Bounds on the magnetization curve of the spin-1/2 Heisenberg antiferromagnet on the square-hexagon-dodecagon lattice with the short diagonals of its hexagons, J = (1, 1/2, 1, 2/3)

Spins 1/2 sit on the infinite square-hexagon-dodecagon lattice with the short diagonals of its hexagons. Its 2D cell has twelve sites (A1 to A12), and A12(0,1) is A12 shifted by (0,1) cells. Each cell's 30 bonds form four symmetry classes:
class 1, J₁ = 1: A1–A7, A2–A5, A3–A4, A6–A11, A8–A12, A9–A10 (making dimers)
class 2, J₂ = 1/2: A1–A12(0,1), A2–A6, A3–A9(1,0), A4–A10(1,0), A5–A11, A7–A8(0,1) (making dimers)
class 3, J₃ = 1: A1–A2, A3–A7, A4–A5, A6–A9, A8–A11, A10–A12 (making dimers)
class 4, J₄ = 2/3: A1–A3, A1–A5, A2–A4, A2–A7, A3–A5, A4–A7, A6–A8, A6–A10, A8–A10, A9–A11, A9–A12, A11–A12 (short diagonals, making triangles)
H = Σ J Sᵢ·Sⱼ − h Σ Sᶻᵢ counts each bond once, with ħ = 1. Bound the ground-state energy per site e at every h ≥ 0, and the field h* at which all spins become polarized.

Decimal bounds and ranges are rounded outwards (lower ends down, upper ends up). Gaps come from the rounded bounds.

Let c₁, c₂, c₃, c₄ be the mean of ⟨S·S⟩ over each class, and m that of ⟨Sᶻ⟩. Then e = (1/2)c₁ + (1/4)c₂ + (1/2)c₃ + (2/3)c₄ − hm. A piece with total spin T has Tᶻ ≤ T, so any rising line under its levels, plotted against T, is an operator inequality in Tᶻ. Averaged over the piece's symmetry copies, it holds for these means in any state. S₁, S₂, … are a piece's spins as listed, and a sum of spins shares its letter with its quantum number.

The bond A1–A7 has levels −3/4, 1/4 at T = 0, 1, so c₁ ≥ max[−3/4, 2m − 3/4].
The bond A1–A12(0,1) likewise gives c₂ ≥ max[−3/4, 2m − 3/4].
The bond A1–A2 likewise gives c₃ ≥ max[−3/4, 2m − 3/4].
The bond A1–A3 likewise gives c₄ ≥ max[−3/4, 2m − 3/4].
(a) On the triangle {A1, A3, A7}, T = S₁+S₂+S₃ gives S₁·S₂ + S₁·S₃ + S₂·S₃ = (1/2)T(T+1) − 9/8. Its lowest level for each T is −3/4, 3/4 at T = 1/2, 3/2, and Tᶻ averages to 3m. So
  c₁ + c₃ + c₄ ≥ max[−3/4, (9/2)m − 3/2].
(b) On the square pyramid {A1, A2, A3, A5, A7}, K = S₂+S₃, L = S₄+S₅ and T = S₁+K+L give S₁·K + S₁·L + K·L = (1/2)T(T+1) − (1/2)L(L+1) − (1/2)K(K+1) − 3/8. Its lowest level for each T is −2, −1/2, 2 at T = 1/2, 3/2, 5/2, and Tᶻ averages to 5m. So
  2c₁ + 2c₃ + 4c₄ ≥ max[−2, (15/2)m − 11/4, (25/2)m − 17/4].

Minimizing e under these, with c₁ ≤ 1/4, c₂ ≤ 1/4, c₃ ≤ 1/4, c₄ ≤ 1/4 and |m| ≤ 1/2, gives a broken line:
h | optimal c₁, c₂, c₃, c₄ | optimal m | e ≥
0 to 1/2 | 1/4, −3/4, −3/4, −1/4 | 0 | −29/48
1/2 to 9/8 | 1/20, −11/20, −11/20, −1/4 | 1/10 | −133/240 − (1/10)h
9/8 to 21/8 | −1/3, −5/12, −5/12, 0 | 1/6 | −23/48 − (1/6)h
21/8 to 73/24 | 1/10, −3/20, −3/20, −1/10 | 3/10 | −31/240 − (3/10)h
above 73/24 | 1/4, 1/4, 1/4, 1/4 | 1/2 | 23/48 − (1/2)h
As e is concave in h, and its slope is at least −1/2, only the corners need proof, each by a positive combination of the inequalities:
  h = 0: e = (1/4)c₂ + (1/3)(c₁ + c₃ + c₄) + (1/6)(c₁ + c₃ + 2c₄) ≥ −3/16 − 1/4 − 1/6 = −29/48
  h = 1/2: e = (1/4)(c₂ − 2m) + (1/3)(c₁ + c₃ + c₄) + (1/6)(c₁ + c₃ + 2c₄) ≥ −3/16 − 1/4 − 1/6 = −29/48
  h = 9/8: e = (1/4)(c₂ − 2m) + (1/3)(c₁ + c₃ + c₄) + (1/24)(4c₁ + 4c₃ + 8c₄ − 15m) ≥ −3/16 − 1/4 − 11/48 = −2/3
  h = 21/8: e = (1/4)(c₂ − 2m) + (1/6)(2c₁ + 2c₃ + 2c₄ − 9m) + (1/24)(4c₁ + 4c₃ + 8c₄ − 15m) ≥ −3/16 − 1/2 − 11/48 = −11/12
  h = 73/24: e = (1/4)(c₂ − 2m) + (1/6)(2c₁ + 2c₃ + 2c₄ − 9m) + (1/24)(4c₁ + 4c₃ + 8c₄ − 25m) ≥ −3/16 − 1/2 − 17/48 = −25/24

Trial states give upper bounds. In the cone state the spins have azimuth 0° at A1, 120° at A2, 120° at A3, 0° at A4, 240° at A5, 300° at A6, 240° at A7, 180° at A8, 180° at A9, 60° at A10, 60° at A11, 300° at A12, advancing by 120° and 240° per cell along the axes, and one polar angle θ. So e ≤ −(13/48) sin²θ + (23/48) cos²θ − (1/2)h cos θ, which is least at cos θ = (1/3)h, up to 1.
State 1 has each class-1 bond at its lowest level with T = Tᶻ = 0: c₁ = −3/4, c₂ = 0, c₃ = 0, c₄ = 0 and m = 0, so e ≤ −3/8.
State 2 has all spins up: c₁ = 1/4, c₂ = 1/4, c₃ = 1/4, c₄ = 1/4 and m = 1/2, so e ≤ 23/48 − (1/2)h.

The pieces are added one at a time below. Gaps are relative to 0.3750, the size of the trial energy at h = 0. The last column is what the inequalities allow once e is at most the trial energy, before that is rounded.
h | e ≥ from bonds | with (a) | with (b) | e ≤ | gap | m over its saturated value
0 | −1.4375 | −0.6875 | −0.6042 | −0.3750 (state 1) | 61% | ≤ 0.42
0.5 | −1.4375 | −0.6875 | −0.6042 | −0.3750 (state 1) | 61% | ≤ 0.51
1 | −1.4375 | −0.7153 | −0.6542 | −0.3750 (state 1) | 74% | ≤ 0.66
1.5 | −1.4375 | −0.7987 | −0.7292 | −0.4583 (cone) | 72% | ≤ 0.76
2 | −1.4375 | −0.8820 | −0.8125 | −0.6041 (cone) | 56% | ≤ 0.84
2.5 | −1.4375 | −0.9653 | −0.8959 | −0.7916 (cone) | 28% | 0.18 to 0.93
3 | −1.4375 | −1.0487 | −1.0292 | −1.0208 (state 2) | 2.2% | 0.55 to 1.00

Above h = 73/24 the lower bound equals the polarized state's energy, so h* ≤ 73/24. The cone is lower than that state up to h = 3. So 3.000 ≤ h* ≤ 3.042.